Freezing one spin at a time: a lower bound for a C₁₅H₉ anion with three pentagons and one heptagon in the Hubbard model

The neutral parent is C₁₅H₉, with the SMILES [CH]1C=CC2=CC3=CC=C4C=CC(=C43)C=C12. Its 15 carbons, numbered in that order, have one π orbital each, and the 18 bonds are 1–2–…–13, 14–15, 1–15, 4–15, 6–13, 9–13 and 12–14. The Hamiltonian is H = −t Σ hᵢⱼ + U Σ nᵢ↑nᵢ↓, where hᵢⱼ = Σσ (c†ᵢσ cⱼσ + h.c.) hops along a bond. Here t = 1 and U = 1, so energies are in units of t.

We bound E₀, the lowest energy of this finite lattice model with 16 π electrons, from below using only 15×15 matrices.

Bounds are rounded outwards (lower ones down, upper ones up), unless marked “about”. Gaps and percentages come from the printed numbers.

The Hückel levels are −2.522, −2.160, −1.705, −1.302, −1, −0.809, −0.477, −0.383, 0.490, 0.534, 1.460, 1.642, 1.906, 2.139 and 2.187, so 16 free electrons close a shell below a gap of 0.873. Minimizing the one-body part and the interaction separately gives about −19.72. From above, the best determinant found gives −16.421 and a matrix-product state of bond dimension 200 gives E₀ ≤ −16.643, a correlation energy of 0.222.

Every multiplet has a state with eight electrons of each spin. Write H = H↑ + H↓, where H↑ has the up spins' one-body terms and half of the interaction. The down electrons don't move in H↑ (a Falicov–Kimball model), so its minimum is found by freezing them on eight atoms, raising those by 0.5, and filling the lowest eight levels. H↓ has the same minimum. There are 6,435 patterns, in 3,255 symmetry classes, and all were bounded in interval arithmetic in 0.4 s. These are the lowest eight and the highest two. A bond is cut if just one of its ends holds a frozen electron.

frozen on | equivalent patterns | bonds cut | moving electrons there | energy ≥
{2, 4, 5, 6, 8, 10, 12, 14} | 2 | 13 | 3.56 | −8.4676
{2, 4, 5, 6, 8, 10, 14, 15} | 2 | 11 | 3.58 | −8.4610
{2, 4, 5, 6, 8, 10, 12, 15} | 2 | 14 | 3.51 | −8.4574
{4, 5, 6, 8, 10, 12, 14, 15} | 1 | 10 | 3.62 | −8.4555
{2, 4, 5, 6, 8, 10, 13, 14} | 2 | 13 | 3.57 | −8.4486
{2, 4, 5, 8, 10, 13, 14, 15} | 1 | 13 | 3.57 | −8.4470
{2, 4, 5, 6, 8, 12, 14, 15} | 2 | 10 | 3.64 | −8.4470
{2, 4, 5, 8, 10, 12, 13, 14} | 2 | 13 | 3.59 | −8.4456
{1, 3, 7, 8, 9, 10, 11, 13} | 1 | 8 | 4.17 | −8.1867
{1, 2, 3, 7, 8, 9, 11, 13} | 2 | 8 | 4.17 | −8.1845

With {2, 4, 5, 6, 8, 10, 12, 14} frozen, the filled levels are −2.285, −1.971, −1.390, −0.971, −0.795, −0.507, −0.425 and −0.123, and the next is 0.859. Before rounding, the filled levels add up to the table's first energy, so E₀ ≥ 2×(−8.4676) = −16.9352. That closes 91% of the distance from −19.72 to the upper bound and leaves 132% of the correlation energy.

Nothing yet makes the frozen and the moving electrons share one density, as the two spins do at Sᶻ = 0 in any multiplet. Adding Σ wᵢ(nᵢ↑ − nᵢ↓) to H↑ and subtracting it from H↓ leaves H unchanged, and keeps the halves mirror images. A moving electron now pays wᵢ and a frozen one −wᵢ. The table gives mean densities per spin and atom for the pattern above, each rounded on its own, and tuned values of w, with w₁ = 0.

equivalent atoms | frozen | moving | trial state | w
1, 3 | 0 | 0.66 | 0.57 | 0
2 | 1 | 0.45 | 0.54 | −0.04
4, 15 | 1/2 | 0.52 | 0.53 | −0.05
5, 14 | 1 | 0.42 | 0.45 | −0.11
6, 12 | 1 | 0.47 | 0.52 | −0.06
7, 11 | 0 | 0.65 | 0.56 | −0.02
8, 10 | 1 | 0.43 | 0.53 | −0.03
9 | 0 | 0.63 | 0.58 | −0.02
13 | 0 | 0.62 | 0.57 | −0.03

lowest patterns now | bonds cut | filled levels' sum ≥ | Σw over the pattern | energy ≥
{1, 3, 6, 7, 8, 9, 10, 11} | 8 | −8.5681 | −0.18 | −8.3881
{1, 3, 4, 6, 8, 9, 10, 12} | 14 | −8.6378 | −0.25 | −8.3878
{1, 3, 5, 7, 8, 9, 10, 12} | 12 | −8.6574 | −0.27 | −8.3874
{1, 3, 5, 7, 8, 9, 11, 14} | 13 | −8.6973 | −0.31 | −8.3873
{1, 3, 5, 7, 8, 9, 10, 11} | 9 | −8.6169 | −0.23 | −8.3869
{1, 3, 5, 7, 9, 10, 11, 12} | 12 | −8.6465 | −0.26 | −8.3865

So E₀ ≥ 2×(−8.3881) = −16.7762, and the gap shrinks by 54%, to 60% of the correlation energy. For other U and electron numbers N the same steps give:

U | N | a lowest pattern at w = 0 | bonds cut | E₀ ≥ | with tuned w | E₀ ≤ (determinant)
−4 | 16 | {1, 3, 5, 7, 9, 11, 13, 14} | 16 | −42.997 | −42.783 | −39.669
0.5 | 16 | {2, 4, 5, 6, 8, 10, 12, 14} | 13 | −18.769 | −18.669 | −18.567
2 | 16 | {2, 4, 5, 6, 8, 10, 12, 15} | 14 | −13.670 | −13.460 | −12.134
4 | 16 | {2, 4, 5, 6, 8, 10, 12, 15} | 14 | −8.451 | −8.191 | −5.002
8 | 16 | {2, 4, 5, 6, 8, 10, 12, 15} | 14 | −0.995 | −0.724 | 2.727
16 | 16 | {1, 2, 3, 4, 6, 9, 12, 15} | 11 | 9.469 | 9.660 | 12.495
1 | 14 | {1, 3, 5, 6, 8, 10, 14} | 13 | −17.410 | −17.228 | −16.683
1 | 18 | {2, 4, 5, 6, 7, 9, 12, 13, 15} | 10 | −14.873 | −14.791 | −14.401